Band bottom of a hexagonal array of quantum dots with space group P6/mmm

A particle in the infinite continuum has H = −∇²/(4π²) + V. The cell is spanned by two unit vectors 120° apart and a perpendicular one of length 1.6. With centres in fractional coordinates, V = −0.6 in balls of radius 0.2 centred at (0, 0, 1/3) and (0, 0, 2/3); V = −1 in balls of radius 0.1 centred at (0, 1/2, 1/3), (0, 1/2, 2/3), (1/2, 0, 1/3), (1/2, 0, 2/3), (1/2, 1/2, 1/3) and (1/2, 1/2, 2/3); and V = 0 elsewhere. Bound its least energy E₀.

Bounds are rounded outwards (lower ones down, upper ones up), and each term in a sum's upper bound is rounded up. Percentage widths come from the printed numbers.

The balls fill f = 2×(4π/3)×0.2³/(1.6×√3/2) ≈ 0.048368 and 6×(4π/3)×0.1³/(1.6×√3/2) ≈ 0.018138 of the cell. So ⟨V⟩ ≈ −0.047159, its variance is σ² ≈ 0.033327, and −1 ≤ E₀ ≤ −0.04715. Wave vectors are listed in the reciprocal basis, so exp(2πi G·r) is periodic for integers G = (h, j, l), and |G|² = (4/3)[h² + hj + j² + (75/256)l²]. The ground state is periodic, and every wave but the constant has kinetic energy t = |G|² ≥ 0.390625. Temple's bound fails, since 0.390625 − 1 doesn't exceed ⟨V⟩. Capping all those t at 0.390625 lowers H to 0.390625 + V minus 0.390625 times the projector on the constant. So E is a lower bound if 0.390625 + V − E is positive, with harmonic mean at least 0.390625. At E = −0.62131 that mean is 1/(0.048368/0.411935 + 0.018138/0.011935 + 0.933494/1.011935) ≈ 0.390681.

The Fourier coefficients are V(G) = Σ V f F S, where F = 3(sin x − x cos x)/x³ at x = 2π|G| × radius, and S is the mean of exp(−2πi G·r) over the centres. Let w sum |V(G)|² over a set of equivalent G, so that by Parseval the w total σ². Off the constant, H ≥ t − 1, so by the Schur complement any E below −0.609375 with Σ w/(t − 1 − E) ≤ ⟨V⟩ − E is a lower bound. Try E = −0.61122, with F and w calculated from unrounded values:

G | count | t | x | F | S | w | w/(t − 0.38878) ≤
(0, 0, 1) | 2 | 25/64 | 0.79, 0.39 | 0.940, 0.985 | −0.5, −0.5 | 0.001018334 | 0.551943
(1, 0, 0) | 6 | 4/3 | 1.45, 0.73 | 0.805, 0.948 | 1, −0.333 | 0.0018625 | 0.001972
(0, 0, 2) | 2 | 1.5625 | 1.57, 0.79 | 0.774, 0.940 | −0.5, −0.5 | 0.000780 | 0.000665
(1, 0, 1) | 12 | 331/192 | 1.65, 0.82 | 0.753, 0.934 | −0.5, 0.167 | 0.000788 | 0.000591
(1, 0, 2) | 12 | 139/48 | 2.14, 1.07 | 0.611, 0.890 | −0.5, 0.167 | 0.000458 | 0.000183
(0, 0, 3) | 2 | 225/64 | 2.36, 1.18 | 0.544, 0.868 | 1, 1 | 0.001989 | 0.000637
(1, 1, 0) | 6 | 4 | 2.51, 1.26 | 0.495, 0.851 | 1, −0.333 | 0.000511 | 0.000142
(1, 1, 1) | 12 | 281/64 | 2.63, 1.32 | 0.458, 0.837 | −0.5, 0.167 | 0.000203 | 0.000051

The remaining 0.025717, or 77% of σ², has t ≥ 931/192 and adds at most 0.005766. The total, 0.561950, is under ⟨V⟩ − E ≥ 0.564061, so E₀ ≥ −0.61122, which beats −0.62131.

Now keep all waves below t = Λ, and write [g] for a function's matrix in them. Schur's bound subtracts ([V²] − [V]²)/(Λ − 1 − E) from [V]. Capping the kinetic energy at Λ replaces [V] by [1/(Λ + V − E)]⁻¹ − Λ + E, since a positive g is at least [1/g]⁻¹. Either way, E is a lower bound if t plus that matrix has no eigenvalue below E.

waves | Λ | Ritz (upper) | Schur | capped | width/(⟨V⟩ − E₀) | time
1 | 0.391 | −0.04 | −0.67 | −0.63 | 6303% | 4 ms
23 | 2.90 | −0.052 | −0.070 | −0.068 | 171% | 4 ms
43 | 4.39 | −0.0535 | −0.0626 | −0.0619 | 90% | 6 ms
135 | 8.85 | −0.0555 | −0.0583 | −0.0582 | 29% | 22 ms
391 | 52/3 | −0.05623 | −0.05714 | −0.05711 | 9.4% | 0.2 s
989 | 31.1 | −0.05652 | −0.05681 | −0.05681 | 3.1% | 1.9 s

So −0.05681 ≤ E₀ ≤ −0.05652. The table's percentages take ⟨V⟩ − E₀ as 0.009361. From 135 waves on, the width falls about as Λ^−1.8. The Ritz state has kinetic energy 0.011, and 7.5% and 2.2% of its weight in the two sets of balls, which fill 4.8% and 1.8%.

Second-order perturbation theory has Σw/t ≈ 0.002607 + 0.001397 + 0.000499 + 0.000457 + 0.000158 + 0.000566 + 0.000128 + 0.000046, plus at most 0.005304. Its energy, in [−0.05833, −0.05301], isn't placed on either side of E₀ by these bounds.

At other strengths:

V scaled by | ⟨V⟩ | capped, one wave | E₀ from 391 waves
−1 | 0.04716 | 0.01679 | [0.03975, 0.04028]
0.25 | −0.01179 | −0.02172 | [−0.012344, −0.012297]
1 | −0.04716 | −0.62131 | [−0.05711, −0.05623]
4 | −0.18864 | −3.61728 | [−0.451, −0.427]